Delsarte–Yudin bounds for 25 particles on a circle with the flat-topped repulsion exp(−(r/1.2)³)

N = 25 classical particles lie on the unit circle in ℝ², and r is the chord between two. The energy E sums exp(−(r/1.2)³) over all 300 pairs, and E₀ is its minimum. Particles may coincide.

Bounds are rounded outwards (lower ones down, upper ones up). Gaps and the slack on the trial come from the printed bounds, and shares of the slack are rounded so that they add up.

Write exp(−(r/1.2)³) as f(t), with t = x·y = 1 − r²/2. For a pair at the angle θ put P_k(t) = cos kθ. By the addition theorem, each structure factor S_k = 1 + (2/25) Σ_pairs P_k(t) is a sum of squares. For h = Σ c_k P_k,
E = 312.5 c₀ − 12.5 h(1) + Σ_pairs (f − h) + 12.5 Σ_(k≥1) c_k S_k,
so E₀ ≥ 312.5 c₀ − 12.5 h(1) if h ≤ f and c₁, c₂, … ≥ 0. Numerically f = 0.375 + 0.512 P₁ + 0.158 P₂ − 0.00496 P₃ − 0.0244 P₄ − 0.0108 P₅ − 0.00297 P₆ + … The negative P₃ term rules out h = f.

Linear programs find h, and interval arithmetic proves h ≤ f. The dual optimum (uncertified) gives a particle w partners at each contact point t, and its first negative S_k shows the least degree worth trying next.
degree | t (w) with w ≥ 0.01 | f(t) | lower bound | next S_k ≤ −0.002 (k ≤ 30) | seconds
1 | −0.042 (24) | 0.175 | 52.6 | S₂ = −23 | 0.03
2 | −1 (6.6), 0.051 (12.5), 1 (4.9) | 0.01, 0.22, 1 | 96.721 | S₃ = −2.6 | 0.02
3 | −1 (6.3), 0 (12.5), 1 (5.3) | 0.01, 0.195, 1 | 96.793 | – | 0.05

The best of 300 descents puts the particles on 4 sites, to within r = 0.02: 1 site holding 7 and 3 sites holding 6. Pairs of sites lie at t = −1 (×1), −0.997 (×1), −0.038 (×2), 0.038 (×2). Its S_k start 0.012, 0.043, 0.22, 25, 0.065, 0.069. Its verified energy gives 96.793 ≤ E₀ ≤ 97.010. Random positions average 112.43, so the correlation energy (the amount that the upper bound saves) is 15.42. Relative to the correlation energy, the gap is 288% at degree 1, 1.9% at 2 and 1.4% at 3.

A short certificate is exactly
h = 0.34969 + 0.4908 P₁ + 0.1551 P₂ + 0.0043 P₃,
with h ≤ f proved on 20 subintervals. It has h(1) = 0.99989 against f(1) = 1, so E₀ ≥ 96.779. Its slack on the trial is 0.231. From unrounded values, the S_k supply 72.9% of that, including S₁ (31.4%), S₂ (36.2%) and S₃ (5.3%). The table shares out the rest, assigning the trial's pairs to the nearest local minimum of f − h.
t | P₁, P₂, P₃ | f | h | pairs | share of slack
−1 | −1, 1, −1 | 0.00976 | 0.00969 | 78 | 8.0%
0.0004 | 0.0004, −1, −0.001 | 0.19479 | 0.19478 | 156 | 16.0%
1 | 1, 1, 1 | 1.00000 | 0.99989 | 66 | 3.1%

The same h gives E₀ ≥ 0.174845N² − 0.499945N for every N.
N | lower | trial's sites × occupancy | upper
23 | 80.994 | 3×6 + 1×5 | 81.203
24 | 88.7120 | 4×6 | 88.7247
25 | 96.779 | 1×7 + 3×6 | 97.010
26 | 105.196 | 2×7 + 2×6 | 105.471
27 | 113.963 | 3×7 + 1×6 | 114.179

Must particles come close? If all pairs have r ≥ r₀, h ≤ f is only needed there, and degree 30 gives E ≥ 96.817 for r₀ = 0.02, E ≥ 96.944 for r₀ = 0.05 and E ≥ 98.69 for r₀ = 0.1. The last exceeds the upper bound, so every ground state has a pair with r < 0.1.